A ground-state bootstrap for a spin-½ chain with XXZ, ZXX, XZ, ZX and Z terms

Each site n ∈ ℤ has a spin ½, with Pauli matrices Xₙ, Yₙ, Zₙ, and

H = Σₙ [XₙXₙ₊₁Zₙ₊₂ + ZₙXₙ₊₁Xₙ₊₂ + 0.5 (XₙZₙ₊₁ + ZₙXₙ₊₁) − 0.5 Zₙ].

Without a trial state, bound ⟨ZₙZₙ₊₁⟩ and the energy per site, e, in every translation-invariant ground state.

Bounds are rounded outwards (lower ones down, upper ones up). Widths and percentages come from the printed bounds.

A ground state is stationary and no local operator A can lower its energy, so ⟨[H, A]⟩ = 0 and ⟨A†[H, A]⟩ ≥ 0. Here

[H, Xₙ] = 2i(−0.5Yₙ + 0.5Xₙ₋₁Yₙ + 0.5YₙXₙ₊₁ + Xₙ₋₂Xₙ₋₁Yₙ + YₙXₙ₊₁Xₙ₊₂),
[H, Yₙ] = 2i(0.5Xₙ − 0.5Xₙ₋₁Xₙ + 0.5Zₙ₋₁Zₙ − 0.5XₙXₙ₊₁ + 0.5ZₙZₙ₊₁ − Xₙ₋₂Xₙ₋₁Xₙ + Zₙ₋₂Xₙ₋₁Zₙ + Xₙ₋₁ZₙZₙ₊₁ + Zₙ₋₁ZₙXₙ₊₁ − XₙXₙ₊₁Xₙ₊₂ + ZₙXₙ₊₁Zₙ₊₂),
[H, Zₙ] = 2i(−0.5Zₙ₋₁Yₙ − 0.5YₙZₙ₊₁ − Zₙ₋₂Xₙ₋₁Yₙ − Xₙ₋₁YₙZₙ₊₁ − Zₙ₋₁YₙXₙ₊₁ − YₙXₙ₊₁Zₙ₊₂).

A semidefinite program over locally translation-invariant density matrices on four spins gives only ⟨ZₙZₙ₊₁⟩ ≥ −1. Each line adds one equation, or the real part of one inequality, rescaled and with its strings translated to the origin. It was picked for its gain and brevity, from up to 12 violated ones tried at that step. Its value at the previous optimum and the program's new bound follow. Any last steps that gained almost nothing are left out.
- A = Z₁ + iY₁Z₂: ⟨4X₁ − Z₁ + 4X₁Z₂ + 2Z₁X₂ + 2Z₁Z₃ + 10X₁X₂Z₃ + 6Z₁X₂X₃ + 4Z₁X₂Z₄⟩ ≤ −2 (was 2.00), and now ⟨ZₙZₙ₊₁⟩ ≥ −0.871.
- A = Y₁: ⟨X₁ − 2X₁X₂ + 2Z₁Z₂ − 4X₁X₂X₃ + 2X₁Z₂Z₃ + 4Z₁X₂Z₃ + 2Z₁Z₂X₃⟩ = 0 (was −2.28), and now ⟨ZₙZₙ₊₁⟩ ≥ −0.820.
- A = Z₂ + iZ₁Y₂: ⟨4X₁ − Z₁ + 2X₁Z₂ + 4Z₁X₂ + 2Z₁Z₃ + 6X₁X₂Z₃ + 10Z₁X₂X₃ + 4Z₁X₃Z₄⟩ ≤ −2 (was −0.94), and now ⟨ZₙZₙ₊₁⟩ ≥ −0.811.

Starting afresh from ⟨ZₙZₙ₊₁⟩ ≤ 1:
- A = Y₁: ⟨X₁ − 2X₁X₂ + 2Z₁Z₂ − 4X₁X₂X₃ + 2X₁Z₂Z₃ + 4Z₁X₂Z₃ + 2Z₁Z₂X₃⟩ = 0 (was 2.00), and now ⟨ZₙZₙ₊₁⟩ ≤ 0.977.
- A = X₁Y₂: ⟨X₁ − X₁X₂ + Y₁Y₂ − 2Z₁Z₂ + 2X₁X₃ − 2Z₁Z₃ + X₁X₂X₃ − X₁Y₂Y₃ − X₁Z₂Z₃ + 2X₁X₂X₃X₄ − 2X₁X₂Y₃Y₄ − 2X₁Z₂X₃Z₄⟩ = 0 (was −7.58), and now ⟨ZₙZₙ₊₁⟩ ≤ 0.905.

Starting afresh from e ≤ 1.585:
- A = 2Y₂ + iZ₁X₂: ⟨9Z₁ − 8X₁Z₂ − 10Z₁X₂ − 4Z₁X₃ − 26X₁X₂Z₃ + 8Y₁Y₂Z₃ − 30Z₁X₂X₃ + 8Z₁Y₂Y₃ − 8Z₁X₃X₄⟩ ≥ 0 (was −57.14), and now e ≤ 0.600.
- A = 3X₁Y₂ − Y₁X₂: ⟨4Z₁ − 14X₁Z₂ − 6Z₁X₂ + 3X₁Z₃ + 3Z₁X₃ − 38X₁X₂Z₃ − 6Y₁Y₂Z₃ − 22Z₁X₂X₃ − 6Z₁Y₂Y₃ + 6X₁X₂Z₄ + 6Z₁X₃X₄⟩ ≥ 0 (was −29.83), and now e ≤ 0.379.
- A = Z₁ − 2iY₁X₂: ⟨24Z₁ − 5X₁Z₂ − 13Z₁X₂ + 4Z₁X₃ − 20X₁X₂Z₃ − 36Z₁X₂X₃ + 8Z₁X₂X₄⟩ ≥ 0 (was −14.86), and now e ≤ 0.264.

The state may be averaged over complex conjugation and over the Pauli strings that commute with H, which settles many equations. With the remaining ones that fit the window (for single strings A within it), and the inequalities of all A on k adjacent spins, the bounds are as follows. Widths are those of e, relative to the estimate |e| ≈ 1.36822 from the trial state below.

spins | k | equations | ⟨ZₙZₙ₊₁⟩ | e | width / |e| | time
3 | 1 | 1 | −0.944 to 0.983 | −2.216 to 0.001 | 162% | 0.04 s
4 | 2 | 5 | −0.744 to 0.749 | −1.585 to −0.080 | 110% | 0.08 s
5 | 3 | 22 | −0.479 to 0.622 | −1.463 to −0.630 | 61% | 1 s
6 | 3 | 94 | −0.436 to 0.593 | −1.460 to −0.665 | 58% | 19 s

A matrix-product state of bond dimension 32 has ⟨ZₙZₙ₊₁⟩ = 0.5289 and proves e ≤ −1.36822. On five spins:

conditions | ⟨ZₙZₙ₊₁⟩
equations only | −0.871 to 0.738
equations, k = 1 | −0.759 to 0.726
equations, k = 2 | −0.637 to 0.668
equations, k = 3 | −0.479 to 0.622
e ≤ −1.36822 only | −0.168 to 0.679
equations, k = 3, e ≤ −1.36822 | −0.088 to 0.583

The interval from commutators, of width 1.101, is 1.3 times wider than the one from the trial energy, of width 0.847. On five spins positivity alone gives e ≥ −1.463, and commutators add nothing to these digits. Without a trial state, the best bounds are −0.436 ≤ ⟨ZₙZₙ₊₁⟩ ≤ 0.593 and −1.460 ≤ e ≤ −0.665. They come from the first table's row for six spins. The programs' certificates are not printed.